Temple and Schur bounds for Fe₄ as a sulfide-bridged cubane

All 4 sites are Fe²⁺ (s = 2). H = Σ J Sᵢ·Sⱼ over 6 bonds (model values, cm⁻¹):
J = 100 on 1–3, 2–4
J = 55 on 1–4
J = 50 on 2–3, 3–4
J = 45 on 1–2
Bound E(S), the lowest energy of total spin S, and find the ground state's spin.

Bounds are rounded outwards (lower ones down, upper ones up), and the terms of Schur's sum are rounded up. Errors and differences come from the printed numbers.

With S(…) summing spins, H is H₀ = 100 S₁·S₃ + 100 S₂·S₄ + 50 S(1,3)·S(2,4) plus V = −5 S₁·S₂ + 5 S₁·S₄. If S(1,3) and S(2,4) have spins a and b, H₀ has Kambe's levels ε = 25 a(a+1) + 25 b(b+1) + 25 S(S+1) − 1200. Piece by piece,
  −5 S₁·S₂ ≥ −5×2×2 = −20
  5 S₁·S₄ ≥ −5×2×(2 + 1) = −30
So V ≥ −20 − 30 = −50.

By Weyl, a sector's nth level is at least its nth ε − 50; ρ is this bound for n = 2. Its first Kambe state has ⟨H⟩ = η ≥ E, where each bond of V adds J × projection factors × the dot product of the groups it joins. V's squared elements w to other states follow from 6j symbols, and only nonzero ones are listed. Temple gives E ≥ η − Σw/(ρ − η) if η < ρ. The Schur complement gives E ≥ L if L < ρ and Σ w/(ε − 50 − L) ≤ η − L.

S = 0, 5 multiplets: (a, b) = (0, 0) at ε = −1200, (1, 1) at −1100, (2, 2) at −900, (3, 3) at −600, …
  η = −1200 + 0 + 0 = −1200, and ρ = −1150.
  To (1, 1) at −1100: w = (−5 − 5)²×12 = 1200
  Temple: E ≥ −1200 − 1200/50 ≥ −1224.0.
  Schur: L = −1217.8 works, as 1200/67.8 ≤ 17.7 ≤ 17.8.

S = 1, 12 multiplets: (a, b) = (0, 1) at ε = −1100, (1, 0) at −1100, (1, 1) at −1050, (1, 2) at −950, …
  η = −1100 + 0 + 0 = −1100. The lowest ε is degenerate, so Weyl's E ≥ −1150 stands.

Diagonalization certifies −1211.0422 ≤ E(0) ≤ −1211.0421. Errors from that upper end, relative to η − E ≈ −1200 + 1211.0421 = 11.0421, with Schur and Ritz keeping the lowest Kambe states exactly:
  Weyl: ≥ −1250 (353%)
  Temple: ≥ −1224.0 (117%)
  1 state: ≥ −1217.8 (61%), ≤ −1200 (100%)
  2 states: ≥ −1211.084 (0.38%), ≤ −1210.82 (2.0%)
  3 states: ≥ −1211.0423 (<0.01%), ≤ −1211.0417 (<0.01%)
Second-order perturbation theory, −1200 − 1200/100 ≈ −1212.00, is too low by 8.7% of η − E.

For other spins Weyl gives E(2) ≥ −1000 from (1, 1), E(3) ≥ −750 from (1, 2), E(4) ≥ −450 from (2, 2), and no less for the rest. So S = 0 is lowest, by between −1150 + 1211.0421 = 61.0421 and −1100 + 1211.0422 = 111.0422 cm⁻¹.